An image state outside a metal

The image charge is 1, and its plane lies β = 8 behind the wall, so v = 0.25/(z + 8). In atomic units H = −½ d²/dz² + V on the continuum z > 0, with a hard wall at 0 and V = −v. Enclose E, the lowest level.

Bounds are rounded outwards (lower ones down, upper ones up), and coefficients so as to lower each tangent and raise the parabola; even an exact value may get a small safety margin. Gaps and percentages come from the printed numbers.

Near 0, v ≈ 0.03125 − (1/256)z, and far out v ≈ 0.25/z − 2/z². Since V ≥ −0.25/z, the Coulomb level with no nodes, n = 1, gives E ≥ −0.25²/(2·1²) = −1/32. V is convex in 1/z, so it lies above its tangent at z = 12, −0.00501 − 0.09001/z. Hence E ≥ −0.00501 − 0.09001²/(2·1²) ≥ −0.00907. V is concave in z², so it lies below the parabola −0.01294 + 0.00001028z² that touches at z = 18. Its frequency is ω = √0.00002056, so E ≤ −0.01294 + 1.5ω ≤ −0.00613.

The positive function ψ = z (z + 7.5)^(0.9) exp(−0.12z) has
  Hψ/ψ = V − 0.0072 + 0.228/(z + 7.5) + 0.045/(z + 7.5)².
Interval arithmetic shows that this exceeds −0.00796 everywhere, so by Barta's theorem E does too.
Some values, each from the unrounded v:
z | z·v | V | tangent | parabola | Hψ/ψ
0.5 | 0.0147 | −0.0294 | −0.185 | −0.0129 | −0.00741
2 | 0.0500 | −0.0250 | −0.0500 | −0.0129 | −0.00770
4 | 0.0833 | −0.0208 | −0.0275 | −0.0128 | −0.00787
9 | 0.132 | −0.0147 | −0.0150 | −0.0121 | −0.00792
10 | 0.139 | −0.0139 | −0.0140 | −0.0119 | −0.00791
20 | 0.179 | −0.00893 | −0.00951 | −0.00883 | −0.00778
30 | 0.197 | −0.00658 | −0.00801 | −0.00369 | −0.00767
40 | 0.208 | −0.00521 | −0.00726 | 0.00351 | −0.00759
90 | 0.230 | −0.00255 | −0.00601 | 0.0703 | −0.00741

Temple's E ≥ ⟨H⟩ − variance/(ρ − ⟨H⟩) needs a floor ρ under all but one level. The tangent at z = 27, with n = 2, gives −0.001633 − 0.1488²/(2·2²) ≥ −0.004401. That is used as ρ. The trial φ = z (1 + 0.12z)exp(−0.12z) has Hφ = z (0.0216 − 0.000864z)exp(−0.12z) + Vφ, so ⟨H⟩ ≈ 0.003086 − 0.010889 = −0.007803, the first term being kinetic, with variance 7.59e-8. Subtracting 7.59e-8/0.00340 gives E ≥ −0.007826.

Lehmann's and Ritz's bounds from z (1 + αz)exp(−αz), with a geometric sequence of α chosen afresh in each row. The moments (uncertified) are Ritz's, and the variance is that of the mixture with the highest Temple bound. Gaps are relative to the binding at the best upper bound.
functions | first α | ratio | ⟨z⟩ | ⟨v⟩ | variance | lower | upper | gap/binding | seconds, given the α
1 | 0.12 | – | 17.9 | 0.0109 | 7.6e-8 | −0.007826 | −0.007803 | 0.0029 | 0.01
2 | 0.12 | 1.2 | 17.2 | 0.0112 | 2.5e-9 | −0.00781278 | −0.00781229 | 6.3e-5 | 0.01
3 | 0.089 | 1.2 | 17.1 | 0.0112 | 1.1e-10 | −0.007812519 | −0.007812492 | 3.5e-6 | 0.01
5 | 0.06 | 1.2 | 17.1 | 0.0112 | 2.6e-13 | −0.007812500051 | −0.007812499986 | 8.3e-9 | 0.02

So −0.007812500051 ≤ E ≤ −0.007812499986. Half of the variance comes from z < 6.7 with one function, and from z < 67 with 5. Relative to the binding energy, the earlier lower bounds fall short of the best upper one by 300% (Coulomb), 16% (tangent) and 1.9% (Barta). The state is bound by about 213 meV, 0.90 nm above the wall on average.

Some low levels:
level | tangent | parabola | lower | upper
1 | −0.00907 | −0.00613 | −0.0078126 | −0.0078124
2 | −0.004401 | −0.001977 | −0.0034047 | −0.0034046
3 | −0.002514 | −0.000916 | −0.0019151 | −0.0019150
4 | −0.001593 | −0.000518 | −0.0012283 | −0.0012281
The first two levels' upper bounds give binding energies in the ratio 2.3, against 4 for 1/z.